Densest packings on the simple cubic lattice that avoid given separations

The infinite simple cubic lattice consists of the integer points (x, y, z), with metric R² = x² + y² + z². Each site has an occupation n = 0 or 1. Pairs fall into symmetry classes, and no two particles may form a pair of an excluded class.

class | R² | example | pairs per site
2 | 2 | (0,0,0) to (1,1,0) | 6
3 | 3 | (0,0,0) to (1,1,1) | 4
4 | 4 | (0,0,0) to (2,0,0) | 3
5 | 5 | (0,0,0) to (2,1,0) | 12
7 | 8 | (0,0,0) to (2,2,0) | 6

Bound the greatest density θ of this hard-core gas, over all configurations, when the excluded classes are {2, 5}, {2, 3, 5}, {2, 3, 4, 5} or {2, 3, 4, 5, 7}.

An inequality that holds in every state of a small cluster can be averaged over all the cluster's symmetry images. That makes it a linear constraint on θ = ⟨n⟩ in any configuration, periodic or not. Below, a, b, c, … are the values on a cluster's sites, in order, and brackets give the classes of their pairs.

Excluding {2, 5}.
On the pair a (0,0,0), b (1,1,0) [excluded], ⟨(1−a)(1−b)⟩ = 1 − 2θ ≥ 0. Hence θ ≤ 1/2.
On the equilateral triangle a (1,0,0), b (0,1,0), c (0,0,1) [all pairs excluded], only one particle fits, so 1 − 3θ ≥ 0. Hence θ ≤ 1/3.
On the regular tetrahedron a (0,0,0), b (1,1,0), c (1,0,1), d (0,1,1) [all pairs excluded], only one particle fits, so 1 − 4θ ≥ 0. Hence θ ≤ 1/4.
With particles only at (0,0,0), with periods (1,1,1), (1,−1,1), (−1,1,1) (4-site cell, space group Im-3m), θ = 1/4 is attained.

Excluding {2, 3, 5}.
On a cluster of 24 sites, optimized weights (not listed), checked on all 342 allowed states, give 5 − 38θ ≥ 0. Hence θ ≤ 5/38.
With particles only at (0,0,0), with periods (2,0,0), (0,2,0), (0,0,2) (8-site cell, space group Pm-3m), θ = 1/8, which is 1/152 short.

Excluding {2, 3, 4, 5}.
On a (0,0,−1), b (1,0,−1), c (0,1,−1), d (1,1,−1), e (0,−1,0), f (1,−1,0), g (−1,0,0), k (0,0,0), l (1,0,0), m (2,0,0), o (−1,1,0), p (0,1,0), r (1,1,0), s (0,2,0), t (0,0,1), u (1,0,1), v (0,1,1), w (1,1,1), add these lines, whose means follow the arrows:
  −2(l + p) − 3(b + c + u + v) − 6(a + e + f + g + o + r + t) → −58θ
  6(ef + go) + 3(ab + ac + tu + tv) + 2(fl + lr + op + pr) − (bl + cp + lu + pv) − 3(bd + cd + uw + vw) − 4(kl + kp + lm + ps) → 0, in a further class 1, with R² = 1
  3(bo + cf + fv + ou) − 3(bs + cm + mv + su) → 0, in a further class 6, with R² = 6
  6fo − 6ms → 0, in a further class 7, with R² = 8
Over 71 allowed states the least sum is −6, so 3 − 29θ ≥ 0. Hence θ ≤ 3/29.
With particles only where 6x + 5y − 2z ≡ 0, 5 mod 20 (20-site cell, space group I4/m), θ = 1/10, which is 1/290 short.

Excluding {2, 3, 4, 5, 7}.
On a (1,0,−1), b (0,1,−1), c (1,1,−1), d (0,0,0), e (1,0,0), f (2,0,0), g (0,1,0), k (1,1,0), l (2,1,0), m (0,2,0), o (1,2,0), p (0,0,1), r (1,0,1), s (0,1,1), t (1,1,1), u (2,1,1), v (1,2,1), add:
  4p + k − (a + b + c + d + e + f + g + l + m + o + r + s + t + u + v) → −10θ
  ac + ae + bc + bg + de + dg + ef + er + fl + gm + gs + lu + mo + ov + rt + st + tu + tv − (ck + ek + gk + kl + ko + kt) − 4(dp + pr + ps) → 0, in class 1
  am + as + au + bf + br + bv + du + dv + fs + fv + mr + mu − 4(cp + lp + op) → 0, in class 6
Over 62 allowed states the least sum is −1, so 1 − 10θ ≥ 0. Hence θ ≤ 1/10.
With the same packing, θ = 1/10 is attained.

excluded classes | sites in the largest cluster that the bound uses | upper bound | packing's density | gap relative to that density
{2, 5} | 4 | 1/4 | 1/4 | 0
{2, 3, 5} | 24 | 5/38 | 1/8 | 5.3%
{2, 3, 4, 5} | 18 | 3/29 | 1/10 | 3.4%
{2, 3, 4, 5, 7} | 17 | 1/10 | 1/10 | 0